A three-state model of the dipole moment μ_z of FOO, bounded by hand

FOO lies in the yz plane, with z pointing from O to O′ and F on the +y side. It has F–O = 1.61 Å, O–O′ = 1.19 Å and ∠FOO′ = 111°. Take the Coulomb Hamiltonian Ĥ of 19 electrons (6 more are frozen) in 11 orbitals: 4a′² 5a′² 6a′² 7a′² 8a′² 1a″² 9a′² 2a″² 10a′² 3a″¹ of Hartree–Fock (ROHF) in cc-pVDZ, and the lowest of the 2 virtual combinations closest to the STO-3G space. A is the dipole moment μ_z, Σqz over all charges q, about the centre of nuclear charge (in D).

Keep only the ROHF determinant Φ and the normalized parts 10a′² → 11a′² of ĤΦ and 10a′ → 11a′ of AΦ. In that order, rounding defines a finite model. With rows separated by semicolons, the energy above Φ's, in 0.01 Eh, is
H = [0, 17, 0; 17, 69, −1; 0, −1, 44],
and A = 1.018 + 0.1B, with
B = [0, 0, 32; 0, 26, 32; 32, 32, 13].
Enclose ⟨B⟩ in the lowest eigenvector ψ of H, whose eigenvalue is E₀. Bounds are rounded outwards.

The bounds on s² and 2sΔ, and the second proof's energy U, are rounded up before they are used. Widths and the percentage come from the printed numbers.

Without its first row and column, H has Gershgorin discs that start at 69 − 1 = 68 and 44 − 1 = 43. By interlacing, its second eigenvalue is at least β = 43. The discs of B give −51 ≤ B ≤ 77. A trial vector with mean energy U and variance σ² is within an angle of ψ whose sine s obeys s² ≤ σ²/(σ² + (β − U)²). If B has mean b and variance Δ² in it, splitting ψ along and across it gives b − 2sΔ − s²(b + 51) ≤ ⟨B⟩ ≤ b + 2sΔ + s²(77 − b).

Φ itself has U = b = 0, σ² = 17² = 289 and Δ² = 32² = 1024. So s² ≤ 289/(289 + 43²) ≈ 0.136, 2sΔ ≤ 23.7, and ⟨B⟩ lies in [−31, 35].

First-order perturbation theory gives (1, −17/69, 0/44), and 20 times that rounds to v = (20, −5, 0). Then v·v = 425, Hv = (−85, −5, 5) and Bv = (0, −130, 480), so U = −1675/425 ≈ −3.94118, σ² = 7275/425 − U² ≈ 1.5848, b = 650/425 ≈ 1.529 and Δ² = 247300/425 − b² ≈ 579.5. So s² ≤ 1.5848/(1.5848 + 46.941²) ≈ 0.000719, 2sΔ ≤ 1.30, and ⟨B⟩ lies in [0.1, 2.9].

Correcting each entry but the first by its residual over H_ii − U gives (20, −5 + 24.7/72.9, −5/47.9), and 5 times that rounds to v = (100, −23, −1). Then v·v = 10530, Hv = (−391, 114, −21) and Bv = (−32, −630, 2451), so U = −41701/10530 ≈ −3.960209, σ² = 166318/10530 − U² ≈ 0.11143, b = 8839/10530 ≈ 0.839 and Δ² = 6405325/10530 − b² ≈ 607.6. So s² ≤ 0.11143/(0.11143 + 46.96²) ≈ 5.06×10⁻⁵, 2sΔ ≤ 0.351, and ⟨B⟩ lies in [0.48, 1.20].

Correcting each entry but the first by its residual over H_ii − U gives (100, −23 − 22.9/73, −1 + 25/48), and 5 times that rounds to v = (500, −117, −2). Then v·v = 263693, Hv = (−1989, 429, 29) and Bv = (−64, −3106, 12230), so U = −1044751/263693 ≈ −3.96199747, σ² = 4141003/263693 − U² ≈ 0.0064551, b = 306942/263693 ≈ 1.164 and Δ² = 159224232/263693 − b² ≈ 602.5. So s² ≤ 0.0064551/(0.0064551 + 46.962²) ≈ 2.93×10⁻⁶, 2sΔ ≤ 0.0841, and ⟨B⟩ lies in [1.07, 1.25].

A second proof needs no gap. If H + λB − L is positive, its mean in ψ gives λ⟨B⟩ ≥ L − E₀ ≥ L − U, with U = −3.96199 from the last v. Each L is just under the lowest eigenvalue of H + λB, found numerically, at the best of 12 round λ of each sign. For λ = 0.002 and L = −3.95992 that matrix is [3.95992, 17, 0.064; 17, 73.01192, −0.936; 0.064, −0.936, 47.98592]. Eliminating from the last row up, exactly but shown rounded, leaves [3.959835, 17.001248; 17.001248, 72.993663], and finally 3.959835 − 17.001248²/72.993663 ≈ 5×10⁻⁶. All pivots are positive, so ⟨B⟩ ≥ (−3.95992 + 3.96199)/0.002 = 1.035.

For λ = −0.002 and L = −3.96438 that matrix is [3.96438, 17, −0.064; 17, 72.91238, −1.064; −0.064, −1.064, 47.93838]. Eliminating from the last row up, exactly but shown rounded, leaves [3.964295, 16.99858; 16.99858, 72.888764], and finally 3.964295 − 16.99858²/72.888764 ≈ 1×10⁻⁵. All pivots are positive, so ⟨B⟩ ≤ (−3.96438 + 3.96199)/(−0.002) = 1.195.

The overlap of the first proof's intervals is 1.2 times narrower than the second's interval. Together they put ⟨B⟩ in [1.07, 1.195], and this model's ⟨A⟩ in [1.125, 1.1375] D. Diagonalization (uncertified) gives E₀ = −3.96209, a second eigenvalue of 44.0 against β = 43, and ⟨B⟩ = 1.114, of whose size the width is 11%. With all ²A″ states of these orbitals, ⟨A⟩ would be 0.54; the bounds cover neither the truncation nor the rounding.